Quantum bond vibrations in a C₉H₉⁻ skeleton with one seven-membered ring

In a Su–Schrieffer–Heeger model without Coulomb terms, 10 π electrons in all, each of spin ½, move on 9 carbon atoms, bonded along 1–2–3–4–5–6–7–8–9–3. The one-electron matrix h has −t on each of the 9 bonds, and each t is the coordinate of its own untruncated oscillator, with the potential (t − 1)²/κ and the quantum ω. In units of an unstrained bond's hopping, κ = 0.4 and ω = 0.1. Enclose the ground energy E, counted from the free oscillators' zero-point energy.

Bounds are rounded outwards (lower ones down, upper ones up), and both terms of a bond's energy are rounded so as to lower it. The tables' gaps come from the printed numbers.

At t = 1, det(x + h) = (x³ + x² − 2x − 1)(x⁶ − x⁵ − 6x⁴ + 5x³ + 8x² − 4x − 2). The occupied Hückel levels are −2.125, −1.541, −1.247, −0.807, 0.338, which before rounding give −10.763. A Lewis structure that doubles 2–3, 4–5, 6–7, 8–9, at t = 1.4, gives E ≤ −4·2.4 = −9.6.

At any geometry the electrons' energy is at least −tr|X| + μ, with X = h − μ, and tr|X| ≤ tr(A + XA⁻¹X)/2 for every matrix A > 0. That is quadratic in the t's, so H lies above a set of softened harmonic oscillators. For μ = 0 and a diagonal A, each atom adds −A/2. A bond gains −ct², with c the mean of 1/A on its two atoms, and its ground energy is −c/(1 − κc) + (ω/2)(√(1 − κc) − 1).
A = 1.8, as in McClelland's bound, gives E ≥ −9·0.9 − 9(0.7143 + 0.006) = −14.5827. Better, take A = 1.4 on the one atom with one bond, 1.8 on the seven atoms with two bonds and 2.2 on the one atom with three bonds:
one bond of type 1–2: c = 40/63, 1 − κc = 47/63, energy −0.8511 − 0.0069
five bonds of type 2–2: c = 5/9, 1 − κc = 7/9, energy −0.7143 − 0.006
three bonds of type 2–3: c = 50/99, 1 − κc = 79/99, energy −0.633 − 0.0054
So E ≥ −(1·1.4 + 7·1.8 + 1·2.2)/2 − 1·0.858 − 5·0.7203 − 3·0.6384 = −14.4747.

From above, relaxing the bonds to t = 1 + κp, with p the bond order, moves the levels to −2.61, −1.91, −1.57, −1.06, 0.33, at an elastic cost of 1.440. From the unrounded levels, that determinant gives E ≤ −12.182, and mixing in states with one phonon and one electron–hole pair gives E ≤ −12.210 (30 ms). The unrounded levels' HOMO–LUMO gap goes from 0.107 to 0.350. The tables give upper minus lower bound relative to the upper bound's gain over Hückel, here 1.447. The choice A = |X|, with μ at the Fermi level, makes the inequality exact at one geometry. At the relaxed one its diagonal is 1.18, 1.71, 1.84, 1.56, 1.57, 1.57, 1.57, 1.57, 1.56. The first two rows are worked above, and the last bound is a separate certificate with a full matrix A.
A | E ≥ | gap
a number | −14.5827 | 164%
by number of bonds | −14.4747 | 157%
|X| with every t ≈ 1.24 | no bound: the oscillators are unstable | undefined
|X| at the relaxed geometry | no bound: the oscillators are unstable | undefined
optimized (8 ms) | −12.375 | 11%

The optimized A leaves frequencies of 0.33, 0.36, 0.58, 0.59, 0.62, 0.79, 0.80, 0.86, 0.88 times ω. Against the determinant it loses 0.193, 17% of that in the potential's minimum and 83% in zero-point energy, while the phonon admixture gains 0.028. Uncertified:
bonds | Hückel p | relaxed t | mean t in the lower bound
1–2 | 0.72 | 1.31 | 1.32
2–3 | 0.58 | 1.23 | 1.20
3–4, 3–9 | 0.44 | 1.17 | 1.19
4–5, 8–9 | 0.79 | 1.33 | 1.28
5–6, 7–8 | 0.40 | 1.14 | 1.19
6–7 | 0.82 | 1.35 | 1.28

one change | range of relaxed t | E ≥, relaxed A | E ≥, optimized A | E ≤ | gap
ω = 0.03 | as above | unstable | −12.253 | −12.191 | 4.3%
ω = 0.3 | as above | unstable | −12.647 | −12.251 | 27%
ω = 0.5 | as above | unstable | −12.869 | −12.284 | 38%
ω = 1 | as above | unstable | −13.332 | −12.343 | 63%
κ = 0.1 | 1.04 to 1.08 | −11.198 | −11.187 | −11.123 | 18%
κ = 0.2 | 1.07 to 1.17 | −11.614 | −11.588 | −11.484 | 14%
κ = 0.3 | 1.11 to 1.26 | unstable | −11.983 | −11.846 | 13%
κ = 1.2 | 1.31 to 2.11 | unstable | −15.555 | −15.176 | 8.6%
κ = 1.5 | 1.35 to 2.41 | unstable | −16.775 | −16.310 | 8.4%